Two-electron density-matrix bounds for the pentadienyl cation (C₅H₇⁺), (12e, 12o)

The model geometry is planar C2v, with these bond lengths in Å: C1–C2, C4–C5 1.36; C2–C3, C3–C4 1.40; C1–H1, C5–H7 1.08; C1–H2, C5–H6 1.08; C2–H3, C4–H5 1.08; C3–H4 1.09. Angles: C4–C3–C2 124°, C1–C2–C3 122°, H3–C2–C3 118°, H1–C1–C2 121°, H2–C1–C2 122°. Dihedrals: C4–C3–C2–C1 180°, H1–C1–C2–C3 180°. H is the Coulomb Hamiltonian of 12 electrons in the 12 natural orbitals of a ¹A₁ CASSCF/cc-pVDZ solution, with 12 inner orbitals (6 a₁, 1 a₂, 5 b₂) kept full. This finite model is defined by its integrals in double precision, and its lower bounds say nothing about the continuum.

Orbitals (C2v labels; main atomic weights):
1 (a₁): σ(C–C, C–H); C2/C4 2p 29%, C2/C4 2s 22%, C3 2s 21%
2 (b₂): σ(C–C, C–H); C2/C4 2s 26%, C2/C4 2p 25%, C3 2p 24%
3 (a₁): σ(C–C, C–H); C2/C4 2p 38%, C3 2s 28%, H3/H5 1s 16%
4 (b₂): σ(C–C, C–H); C2/C4 2p 51%, C3 2p 27%
5 (a₁): σ(C3–H4); C3 2p 44%, H4 1s 30%
6 (b₁): π(C–C); C2/C4 2p 49%, C3 2p 32%
7 (b₁): π*(C2–C3, C3–C4); C3 2p 65%, C2/C4 2p 17%
8 (a₁): σ*(C3–H4); H4 1s 53%, C3 2p 20%
9 (b₂): σ*(C–C, C–H); H3/H5 1s 33%, C2/C4 2s 32%, C3 2p 16%
10 (a₁): σ*(C–C, C–H); C2/C4 2s 30%, H3/H5 1s 28%, C2/C4 2p 16%
11 (a₁): σ*(C–C, C–H); C2/C4 2p 43%, H3/H5 1s 23%, C3 2s 23%
12 (b₂): σ*(C–C, C–H); C2/C4 2p 44%, C3 2p 26%

The determinant Φ with occupations |222222000000⟩ lies at −193.1283 hartree. E is H's lowest singlet eigenvalue, in millihartree (mEh) from there, and −E will be called the correlation energy. How closely does each positivity condition bound E, and what does it forbid?

Energy bounds are rounded outwards (lower ones down, upper ones up). The gaps and percentages that follow come from the printed numbers, and are rounded down where marked ≥.

⟨H⟩ is linear in the one- and two-electron density matrices (the moments), so its minimum under conditions that every state obeys is a lower bound, here certified in interval arithmetic. The minimizing moments are called the optimum. With annihilators a, occupations n = a†a and their total N, ⟨B†B⟩ ≥ 0 for any linear combination B of monomials aa (D), a†a† (Q) or a†a (G). For aaa (T1) or a†aa (T2), the three-electron terms cancel in ⟨B†B + BB†⟩ ≥ 0. The moments are spin-invariant, and obey the sum rules ⟨X(N − 12)⟩ = ⟨XS_z⟩ = 0 for X = 1 or a†a. So the 12 electrons form 21 singlet and 45 triplet pairs, as do the 12 holes. The 1,710 distinct moments fill blocks of these sizes.
operators | A₁ | A₂ | B₁ | B₂
D, Q, spin 0 | 34 | 8 | 12 | 24
D, Q, spin 1 | 22 | 8 | 12 | 24
G, spin 0 | 56 | 16 | 24 | 48
G, spin 1 | 56 | 16 | 24 | 48
T1, spin 1/2 | 190 | 96 | 106 | 180
T1, spin 3/2 | 62 | 48 | 42 | 68
T2, spin 1/2 | 576 | 288 | 320 | 544
T2, spin 3/2 | 252 | 144 | 148 | 248

H couples Φ by V = 90 mEh to a function with occupations |222220200000⟩ that lies Δ = 854 above it, so those two alone reach about Δ/2 − √(V² + Δ²/4) = −9.4. Full CI (58,096 ¹A₁ functions) gives a state Ψ with the leading weights |222222000000⟩ 0.942, |222220200000⟩ 0.0076, |222202020000⟩ 0.0039, |221212020000⟩ 0.0023, |112222001100⟩ 0.0021, |212122001001⟩ 0.0017 and occupations 1.987, 1.985, 1.981, 1.979, 1.977, 1.972, 0.031, 0.021, 0.018, 0.018, 0.016, 0.015. Ψ proves E ≤ −115.201 and is numerically exact, so a lower bound's gap to that is its own slack. Among cheaper upper bounds, CISD (229 functions) gives −108.6, CISDT (1,659 functions) gives −109.8 and CISDTQ (7,454 functions) gives −114.96.

In the ladder, Pauli caps each spin orbital at one electron. An eigenvalue is the least value of a condition's mean square over B with coefficients of norm 1, and the last column has those below −10⁻⁵ of the next two conditions, at each optimum.
conditions | E ≥ | gap | gap over −E | seconds | eigenvalues
D | −9246 | 9130.799 | 7926% | 1.3 | Q −2.6, G −16
D+Pauli | −6987 | 6871.799 | 5965% | 1.5 | Q −1.0, G −8.0
DQ | −2539 | 2423.799 | 2104% | 1.5 | G −4.9, T1 −0.50
DG | −139.8 | 24.599 | 21% | 2.2 | Q −0.031, T1 −0.031
DQG | −134.11 | 18.909 | 16% | 2.5 | T1 −0.0075, T2 −0.013
DQG+T1 | −121.77 | 6.569 | 5.7% | 5.5 | T2 −0.0033
DQG+T2 | −115.585 | 0.384 | 0.33% | 58 | –
DQG+T1+T2 | −115.585 | 0.384 | 0.33% | 78 | –

D alone lets orbital 3 [σ(C–C, C–H)] hold 3.35 electrons, and Pauli closes 25% of the D gap.

The D+Pauli optimum violates Q, for example on orbitals 1, 2 [σ(C–C, C–H)]. For B = a†₁↑a†₂↓, B†B = (1−n₁↑)(1−n₂↓) = 1 − n₁↑ − n₂↓ + n₁↑n₂↓ has the mean 0.001 in Ψ, but −0.937 in that optimum. In all, Q closes 65% of the D+Pauli gap. Imposing this inequality alone gives E ≥ −6942, or 1.0% of the gain from Q. All of Q on these 2 orbitals gives E ≥ −6668, or 7.2% of that gain.

The DQ optimum violates G, for example on orbitals 6 [π(C–C)] and 7 [π*(C2–C3, C3–C4)]. For B = a†₆↑a₇↑, B†B = (1−n₆↑)n₇↑ = n₇↑ − n₆↑n₇↑ has the mean 0.013 in Ψ, but −1.841 in that optimum. In all, G closes 99.2% of the DQ gap. Imposing this inequality alone gives E ≥ −2529, or 0.4% of the gain from G. All of G on these 2 orbitals gives E ≥ −2524, or 0.6% of that gain.

The DG optimum violates Q, for example on orbitals 3 [σ(C–C, C–H)], 6 [π(C–C)] and 7 [π*(C2–C3, C3–C4)]. Take B₁ = a†₇↑a†₇↓, B₂ = a†₆↑a†₆↓ and B₃ = a†₃↑a†₃↓.
rounded mean of | Ψ | DG
B₁†B₁ = (1−n₇↑)(1−n₇↓) = 1 − n₇↑ − n₇↓ + n₇↑n₇↓ | 0.979 | 0.975
B₂†B₂ = (1−n₆↑)(1−n₆↓) = 1 − n₆↑ − n₆↓ + n₆↑n₆↓ | 0.008 | 0.012
B₃†B₃ = (1−n₃↑)(1−n₃↓) = 1 − n₃↑ − n₃↓ + n₃↑n₃↓ | 0.002 | 0.008
B₁†B₂ = a₇↓a₇↑a†₆↑a†₆↓ = a†₆↑a†₆↓a₇↓a₇↑ | −0.088 | −0.106
B₁†B₃ = a₇↓a₇↑a†₃↑a†₃↓ = a†₃↑a†₃↓a₇↓a₇↑ | −0.026 | −0.062
B₂†B₃ = a₆↓a₆↑a†₃↑a†₃↓ = a†₃↑a†₃↓a₆↓a₆↑ | 0.003 | −0.002
For B = B₁ + 5B₂ + 4B₃, the last column gives ⟨B†B⟩ = 0.975 + 25×0.012 + 16×0.008 − 10×0.106 − 8×0.062 − 40×0.002 = −0.233, against 0.243 in Ψ. In all, Q closes 23% of the DG gap. Imposing this 3×3 block alone gains next to nothing. All of Q on these 3 orbitals gains next to nothing.

The DQG optimum violates T1, for example on orbitals 3 [σ(C–C, C–H)], 5 [σ(C3–H4)], 7 [π*(C2–C3, C3–C4)] and 8 [σ*(C3–H4)]. Take B₁ = a₈↑a₇↓a₅↑ and B₂ = a₈↑a₇↓a₃↑ (braces are anticommutators).
rounded mean of | Ψ | DQG
{B₁†, B₁} = n₅↑n₇↓n₈↑ + (1−n₅↑)(1−n₇↓)(1−n₈↑) = 1 − n₅↑ − n₇↓ − n₈↑ + n₅↑n₇↓ + n₅↑n₈↑ + n₇↓n₈↑ | 0.0049 | 0.0030
{B₂†, B₂} = n₃↑n₇↓n₈↑ + (1−n₃↑)(1−n₇↓)(1−n₈↑) | 0.0055 | 0.0000
{B₁†, B₂} = [n₇↓n₈↑ − (1−n₇↓)(1−n₈↑)]a†₅↑a₃↑ = −(1 − n₇↓ − n₈↑)a†₅↑a₃↑ | 0.0040 | 0.0025
In the last column B₂ has a mean square of about zero, which by Cauchy–Schwarz leaves no room for such a cross term. For B = B₁ − B₂, ⟨B†B + BB†⟩ = 0.0030 + 0.0000 − 2×0.0025 = −0.0020, against 0.0024 in Ψ. In all, T1 closes 65% of the DQG gap. Imposing this 2×2 block alone gives E ≥ −134.08, or 0.2% of the gain from T1. All of T1 on these 4 orbitals gives E ≥ −134.00, or 0.9% of that gain.

The DQG optimum violates T2, for example on orbitals 3 [σ(C–C, C–H)], 5 [σ(C3–H4)], 6 [π(C–C)], 7 [π*(C2–C3, C3–C4)] and 8 [σ*(C3–H4)]. Take B₁ = a†₆↑a₅↑a₃↑ and B₂ = a†₇↑a₈↑a₅↑.
rounded mean of | Ψ | DQG
{B₁†, B₁} = n₃↑n₅↑(1−n₆↑) + (1−n₃↑)(1−n₅↑)n₆↑ = n₆↑ + n₃↑n₅↑ − n₃↑n₆↑ − n₅↑n₆↑ | 0.0132 | 0.0179
{B₂†, B₂} = n₅↑(1−n₇↑)n₈↑ + (1−n₅↑)n₇↑(1−n₈↑) | 0.0042 | 0.0006
{B₁†, B₂} = −[n₅↑ + (1−n₅↑)]a†₃↑a†₇↑a₈↑a₆↑ = −a†₃↑a†₇↑a₈↑a₆↑ | −0.0043 | −0.0051
In the last column the cross term's size exceeds the Cauchy–Schwarz limit √(0.0179×0.0006) = 0.0033. For B = B₁ + 3B₂, ⟨B†B + BB†⟩ = 0.0179 + 9×0.0006 − 6×0.0051 = −0.0073, against 0.0252 in Ψ. In all, T2 closes 98% of the DQG gap. Imposing this 2×2 block alone gains next to nothing. All of T2 on these 5 orbitals gives E ≥ −133.39, or 3.9% of the gain from T2.

T2 closes 94% of the DQG+T1 gap. Its eigenvalue −0.0033 at that optimum belongs to B = 0.19 a†₉↑a₁₀↑a₂↑ + 0.18 a†₁₀↑a₉↑a₂↑ + 0.16 a†₁₀↓a₉↓a₂↑ + 0.16 a†₉↓a₁₀↓a₂↑ − 0.14 a†₁₁↑a₁₂↑a₄↑ + …

The optima's moments, here and above, are uncertified. In this selection, n with no arrow counts both spins, and S is an orbital's spin.
rounded mean of | Ψ | DQG+T1+T2 | DQG+T1 | DQG | DQ
n₁ | 1.987 | 1.987 | 1.986 | 1.983 | 1.000
n₂ | 1.985 | 1.985 | 1.983 | 1.980 | 1.000
n₃ | 1.981 | 1.981 | 1.980 | 1.977 | 1.000
n₄ | 1.979 | 1.979 | 1.977 | 1.978 | 1.000
n₅ | 1.977 | 1.977 | 1.973 | 1.975 | 1.000
n₆ | 1.972 | 1.972 | 1.970 | 1.962 | 1.000
n₇ | 0.031 | 0.031 | 0.037 | 0.040 | 1.000
n₈ | 0.021 | 0.021 | 0.022 | 0.024 | 1.000
n₉ | 0.018 | 0.018 | 0.019 | 0.020 | 1.000
n₁₀ | 0.018 | 0.018 | 0.019 | 0.019 | 1.000
n₁₁ | 0.016 | 0.017 | 0.018 | 0.021 | 1.000
n₁₂ | 0.015 | 0.015 | 0.016 | 0.019 | 1.000
a†₇↑a†₇↓a₆↓a₆↑ | −0.088 | −0.089 | −0.091 | −0.099 | −0.181
a†₈↑a†₈↓a₅↓a₅↑ | −0.064 | −0.064 | −0.069 | −0.086 | 0.088
a†₉↑a†₉↓a₂↓a₂↑ | −0.031 | −0.031 | −0.036 | −0.035 | 0.072
S₆·S₇ | −0.007 | −0.007 | −0.007 | −0.007 | 1.687

So −115.585 ≤ E ≤ −115.201. CISD provably holds at least 108.6/134.11 ≥ 80.9% of the correlation energy by DQG, and 108.6/115.585 ≥ 93.9% by DQG+T1+T2.